Temple's bound for H₇⁶⁺ as a piece of the diamond lattice

Nuclei 1–7, each of charge 1, are fixed at (0,4,1), (1,1,2), (1,3,0), (2,0,3), (2,2,1), (3,3,2) and (4,2,3), in units of 2.5/√3. An electron in ℝ³, at distances r₁, …, r₇ from them, has H = −½Δ − 1/r₁ − … − 1/r₇ in atomic units. We enclose its ground energy E from a trial function's mean ⟨H⟩ and variance σ².

Bounds are rounded outwards (lower ones down, upper ones up), and gaps come from the printed numbers. Each basis's ⟨H⟩ and Eckart's numerator are rounded up, and ρ and Eckart's denominator down.

The point group Cs makes the sites within {2,6} and {4,7} equivalent. The distances, which the sums use unrounded, are
site | to 1 | to 2 | to 3 | to 4 | to 5 | to 6 | to 7 | others' charge/distance, summed | ⟨H⟩ in its 1s orbital
1 | 0 | 4.79 | 2.5 | 7.07 | 4.08 | 4.79 | 7.07 | 1.35 | −1.84
2 | 4.79 | 0 | 4.08 | 2.5 | 2.5 | 4.08 | 4.79 | 1.71 | −2.19
3 | 2.5 | 4.08 | 0 | 6.29 | 2.5 | 4.08 | 6.29 | 1.61 | −2.09
4 | 7.07 | 2.5 | 6.29 | 0 | 4.08 | 4.79 | 4.08 | 1.40 | −1.89
5 | 4.08 | 2.5 | 2.5 | 4.08 | 0 | 2.5 | 4.08 | 1.93 | −2.41

The ground state has no node, so the group leaves it unchanged, and all trial functions below are invariant too. If ρ is at most the next level of that symmetry, then ⟨(H−E)(H−ρ)⟩ ≥ 0, so E ≥ ⟨H⟩ − σ²/(ρ − ⟨H⟩) once ⟨H⟩ < ρ. Birman–Schwinger with N Sturmian shells on each of the 7 sites and a bounded tail certifies these floors under the first three such levels:
N | lowest | second | third | time
2 | −4.53 | −4.52 | −4.51 | 50 ms
4 | −2.76 | −2.62 | −2.54 | 80 ms
6 | −2.55 | −2.27 | −2.13 | 0.2 s
8 | −2.53 | −2.20 | −2.04 | 1.0 s
10 | −2.514 | −2.181 | −2.017 | 4.2 s
So take ρ = −2.19.

As a first trial function u, add up
e^(−r₁²);
4e^(−rᵢ²) for i = 2,6;
3e^(−r₃²);
e^(−rᵢ²) for i = 4,7;
3e^(−0.12r₅²) + 10e^(−r₅²).
With T = −½Δ and V = T − H, normalized u has ⟨T⟩ = 0.494, ⟨V⟩ = 2.900, ‖Tu‖² = 0.926, 2⟨Tu,Vu⟩ = 4.048 and ⟨V²⟩ = 9.420. So ⟨H⟩ is in [−2.407, −2.406] and σ² = ‖Hu‖² − ⟨H⟩² ≈ 0.926 − 4.048 + 9.420 − 5.789, from unrounded integrals, is at most 0.509, which gives E ≥ −2.407 − 0.509/0.216 ≥ −4.77.

Now give each site Gaussians with exponents 0.025×2.5ʲ, j = 0–31 for s, 1–10 for p, 1–6 for d and 2–4 for f, and keep their combinations of that symmetry; the interval integrals take 48 s. Temple uses the Ritz vector, and Lehmann's bound is Temple's maximized over the basis, which grows in j or in angular momentum, whichever gives the smaller σ². The split is the percentage of σ² within 0.12 of a site, from 0.12 to 1.2, and beyond 1.2 (uncertified).
basis | size | ⟨H⟩ | σ² ≤ | split | Temple | Lehmann | its gap/(−E)
s, j≤3 | 20 | −2.428 | 0.366 | 36/51/13 | −3.97 | −3.84 | 56%
s, j≤6 | 35 | −2.477 | 0.247 | 76/16/8 | −3.34 | −3.22 | 30%
s, j≤10 | 55 | −2.478 | 0.0768 | 55/19/26 | −2.75 | −2.73 | 10%
s, j≤15 | 80 | −2.478 | 0.0390 | 12/37/51 | −2.62 | −2.61 | 5.3%
sp, j≤15 | 200 | −2.5050 | 0.00614 | 68/12/20 | −2.525 | −2.524 | 0.76%
sp, j≤20 | 225 | −2.50504 | 0.00242 | 18/31/51 | −2.5128 | −2.5119 | 0.27%
spd, j≤20 | 339 | −2.50567 | 0.000707 | 60/16/24 | −2.5080 | −2.5078 | 0.085%
spd, j≤25 | 364 | −2.505672 | 0.000336 | 15/34/51 | −2.50674 | −2.50663 | 0.038%
spdf, j≤25 | 442 | −2.505727 | 6.88×10⁻⁵ | 67/16/17 | −2.50595 | −2.50592 | 0.0077%
spdf, j≤31 | 472 | −2.5057276 | 2.87×10⁻⁵ | 19/39/42 | −2.505819 | −2.505796 | 0.0027%
In the last row Temple's bound is 2.87×10⁻⁵/0.316 ≈ 9.1×10⁻⁵ under ⟨H⟩, and beats the Sturmian floor −2.514.

Raising the top exponent from 6.1 to 238 divides σ² by 3.2 and lifts Temple's bound by 0.59, while the unrounded ⟨H⟩ moves by 0.002. A missing cusp costs variance in proportion to (charge × ψ)² at the site. The best ψ has |ψ| = 0.033 at {1}, |ψ| = 0.21 at {2,6}, |ψ| = 0.14 at {3}, |ψ| = 0.045 at {4,7} and |ψ| = 0.49 at {5}, which, counting every site, predicts shares of <1%, 25%, 6%, 1% and 68%; within 0.12 of the sites, the row s, j≤6 has <1%, 23%, 6%, 1% and 70%.

Leaving out some of the 472 functions moves the two unrounded bounds as follows:
left out | ⟨H⟩ rises by | Lehmann falls by
j>10 | 6.2×10⁻⁶ | 0.12
exponents up to 0.0625 | 3.0×10⁻⁷ | 2.7×10⁻⁶
p | 0.0012 | 0.015
d | 0.00016 | 0.0020
f | 5.5×10⁻⁵ | 0.00070
those on {1} | 0.00018 | 0.00066
those on {2,6} | 0.014 | 0.023
those on {3} | 0.0028 | 0.0034
those on {4,7} | 0.00071 | 0.0017
those on {5} | 0.038 | 0.17

The second level's floor from N = 4, −2.62, is under E itself and can't serve as ρ. With ρ = −2.27 from N = 6, Temple's last gap would be 0.00012 in place of 9.1×10⁻⁵. Lehmann's method with two levels under ρ = −2.02 gives E ≥ −2.505772. Its floor for the second level of this symmetry, with the second Ritz value, puts that level in [−2.16707, −2.16686], which is [0.33865, 0.33892] above E. By Eckart's inequality, at most (⟨H⟩ − E)/(ρ − E) ≤ 4.5×10⁻⁵/0.315 ≤ 0.00015 of the last Ritz vector's squared norm lies outside the true state. Altogether −2.505772 ≤ E ≤ −2.5057276.